Handy–Bessis bounds for the well 0.5x⁶ − 5x³ − 0.5x

A particle on the whole line has H = p² + V, with V = 0.5x⁶ − 5x³ − 0.5x and ħ = 2m = 1. Bound the lowest level, E₀.

Bounds, including derived ones, are rounded outwards (lower ones down, upper ones up). Widths come from the printed numbers.

The lowest state has no node, so μₜ = ∫xᵗψ dx are the moments of a positive measure. For a test function h, (H − E)h = R with
  R = −h″ + (0.5x⁶ − 5x³ − 0.5x − E)h.
At E = E₀, ∫Rψ dx = 0. Taking h = xᵗ gives
  0.5μₜ₊₆ − 5μₜ₊₃ − 0.5μₜ₊₁ − Eμₜ − t(t − 1)μₜ₋₂ = 0
With μ₀ = 1, in terms of E, μ₁, μ₂, μ₃, μ₄ and μ₅,
  μ₆ = 2E + μ₁ + 10μ₃
  μ₇ = 2Eμ₁ + μ₂ + 10μ₄
  μ₈ = 4 + 2Eμ₂ + μ₃ + 10μ₅
  μ₉ = 20E + 22μ₁ + 100μ₃ + 2Eμ₃ + μ₄

Their Hankel matrix must be positive. For instance,
  μ₄μ₆ − μ₅² = 2Eμ₄ + μ₁μ₄ + 10μ₃μ₄ − μ₅² ≥ 0
  μ₆μ₈ − μ₇² = 8E + 4μ₁ + 4E²μ₂ + 40μ₃ + 2Eμ₃ + 20Eμ₅ − 4E²μ₁² − 2Eμ₁μ₂ + μ₁μ₃ − 40Eμ₁μ₄ + 10μ₁μ₅ − μ₂² + 20Eμ₂μ₃ − 20μ₂μ₄ + 10μ₃² + 100μ₃μ₅ − 100μ₄² ≥ 0
Where that fails, some h has R > 0, which the integral above forbids at E₀. At E = −10,
  h = x⁶ − 14x⁴ + 80x² − 93x + 41.6
  h″ = 30x⁴ − 168x² + 160
  R = 0.5x¹² − 7x¹⁰ − 5x⁹ + 40x⁸ + 23x⁷ + 30.8x⁶ − 393x⁵ + 295x⁴ − 248x³ + 1014.5x² − 950.8x + 256
R is positive, with minimum 1.6 at x ≈ 1.71. As h > 0 too, the local energy E + R/h exceeds E, and E₀ > −10 (Barta).
At E = −5,
  h = x⁸ − 7x⁷ + 14x⁶ − 19x⁴ − x³ + 23x² − 27x + 12.6
  h″ = 56x⁶ − 294x⁵ + 420x⁴ − 228x² − 6x + 46
  R = 0.5x¹⁴ − 3.5x¹³ + 7x¹² − 5x¹¹ + 25.5x¹⁰ − 71x⁹ + 20x⁸ + 39.5x⁷ + 25.3x⁶ + 188.5x⁵ − 379.5x⁴ − 79.5x³ + 356.5x² − 135.3x + 17
R is positive, with minimum 1.5 at x ≈ 1.18. Here h changes sign at x ≈ 0.786 and 2.27. Kept only where h < 0, so that hR < 0, the test function is a trial state of energy below E, so E₀ < −5.
The table has the best bounds found as more moments are used, each with an exactly checked h. Diagonalization guides the search for E. The interval's width is relative to the first excitation energy, E₁ − E₀ ≈ 7.88.

moments up to | matrix size | E₀ | width | seconds
x⁶ | 4 | ≥ −13.4 | — | 0.02
x⁸ | 5 | ≥ −13.4 | — | 0.03
x¹⁰ | 6 | ≥ −10.5 | — | 0.03
x¹² | 7 | [−9.4, 0.3] | 1.2 | 0.04
x¹⁴ | 8 | [−9.4, −5.9] | 0.44 | 0.04
x¹⁶ | 9 | [−8.5, −6.5] | 0.25 | 0.04
x²⁰ | 11 | [−7.91, −7.47] | 0.056 | 0.07
x²⁴ | 13 | [−7.662, −7.56] | 0.013 | 0.09
x²⁸ | 15 | [−7.645, −7.624] | 0.0027 | 0.1
x³² | 17 | [−7.6352, −7.6313] | 4.9×10⁻⁴ | 0.2
x⁴⁰ | 21 | [−7.63280, −7.632675] | 1.6×10⁻⁵ | 0.4

Any positive factor may multiply both the measure and the test function, which changes the recursion. With moments up to x²⁰, and factors scaled to the diagonalized state's size:

factor | E₀ | width
exp(−0.04x²) | [−7.89, −7.46] | 0.055
exp(−0.1x²) | [−7.84, −7.43] | 0.052
exp(−0.3x²) | [−7.73, −7.38] | 0.044
exp(−0.007x⁴) | [−7.85, −7.48] | 0.047
exp(−0.02x⁴) | [−7.75, −7.50] | 0.032
exp(−0.04x⁴) | [−7.668, −7.54] | 0.016

With the factor exp(−0.04x⁴),
  R = −h″ + 0.32x³h′ + (0.4744x⁶ − 5x³ + 0.48x² − 0.5x − E)h
  0.4744μₜ₊₆ − 5μₜ₊₃ + 0.16(2t + 3)μₜ₊₂ − 0.5μₜ₊₁ − Eμₜ − t(t − 1)μₜ₋₂ = 0
At E = −9,
  h = x⁶ − 6x⁵ + 12x⁴ − 10x³ + 7x² − 7x + 4.8
  h′ = 6x⁵ − 30x⁴ + 48x³ − 30x² + 14x − 7
  h″ = 30x⁴ − 120x³ + 144x² − 60x + 14
  R = 0.4744x¹² − 2.8464x¹¹ + 5.6928x¹⁰ − 9.744x⁹ + 35.7208x⁸ − 76.3008x⁷ + 85.39712x⁶ − 109.4x⁵ + 125.84x⁴ − 3.1x³ − 75.196x² − 5.4x + 29.2
R is positive, with minimum 0.33 at x ≈ 1.02. Also h > 0, so E₀ > −9.

moments up to | E₀ with this factor | width | seconds
x⁶ | ≥ −12.7 | — | 0.02
x⁸ | [−11.5, 11.0] | 2.9 | 0.04
x¹⁰ | [−10.5, −3.8] | 0.85 | 0.04
x¹² | [−8.7, −3.8] | 0.62 | 0.04
x¹⁴ | [−8.2, −6.3] | 0.24 | 0.04
x¹⁶ | [−8.11, −7.43] | 0.086 | 0.06
x²⁰ | [−7.668, −7.54] | 0.016 | 0.08
x²⁴ | [−7.644, −7.624] | 0.0025 | 0.1
x²⁸ | [−7.6344, −7.6316] | 3.6×10⁻⁴ | 0.2
x³² | [−7.63282, −7.63244] | 4.8×10⁻⁵ | 0.2
x⁴⁰ | [−7.6327231, −7.6327172] | 7.5×10⁻⁷ | 0.3

Let E* be the lowest level for V = 0.5x⁶ − 5x³ − 0.25x. With test functions exp(−0.04x⁴) h,
  R = −h″ + 0.32x³h′ + (0.4744x⁶ − 5x³ + 0.48x² − 0.25x − E)h
  0.4744μₜ₊₆ − 5μₜ₊₃ + 0.16(2t + 3)μₜ₊₂ − 0.25μₜ₊₁ − Eμₜ − t(t − 1)μₜ₋₂ = 0
  μ₆ = (2500E + 625μ₁ − 1200μ₂ + 12500μ₃)/1186
  μ₇ = (2500Eμ₁ + 625μ₂ − 2000μ₃ + 12500μ₄)/1186
  μ₈ = (5000 + 2500Eμ₂ + 625μ₃ − 2800μ₄ + 12500μ₅)/1186
At E = −8.7,
  h = x⁶ − 6x⁵ + 12x⁴ − 10x³ + 7x² − 7x + 4.9
  h′ = 6x⁵ − 30x⁴ + 48x³ − 30x² + 14x − 7
  h″ = 30x⁴ − 120x³ + 144x² − 60x + 14
  R = 0.4744x¹² − 2.8464x¹¹ + 5.6928x¹⁰ − 9.744x⁹ + 35.7208x⁸ − 76.0508x⁷ + 83.64456x⁶ − 104.6x⁵ + 119.74x⁴ + 1.15x³ − 78.998x² − 2.125x + 28.63
R is positive, with minimum 0.40 at x ≈ 1.72. Also h > 0, so E* > −8.7.
At E = −2,
  h = x⁴ − 5x² − 2.5x + 4
  h′ = 4x³ − 10x − 2.5
  h″ = 12x² − 10
  R = 0.4744x¹⁰ − 2.372x⁸ − 6.186x⁷ + 3.6576x⁶ + 24.75x⁵ + 8.9x⁴ − 20.75x³ − 19.455x² − 6x + 18
R is positive, with minimum 0.29 at x ≈ 0.910. Here h changes sign at x ≈ 0.705 and 2.31, so E* < −2.
Moments up to x⁴⁰ put E* in [−7.2475672, −7.2475613], and E* − E₀ in [0.3851500, 0.3851618].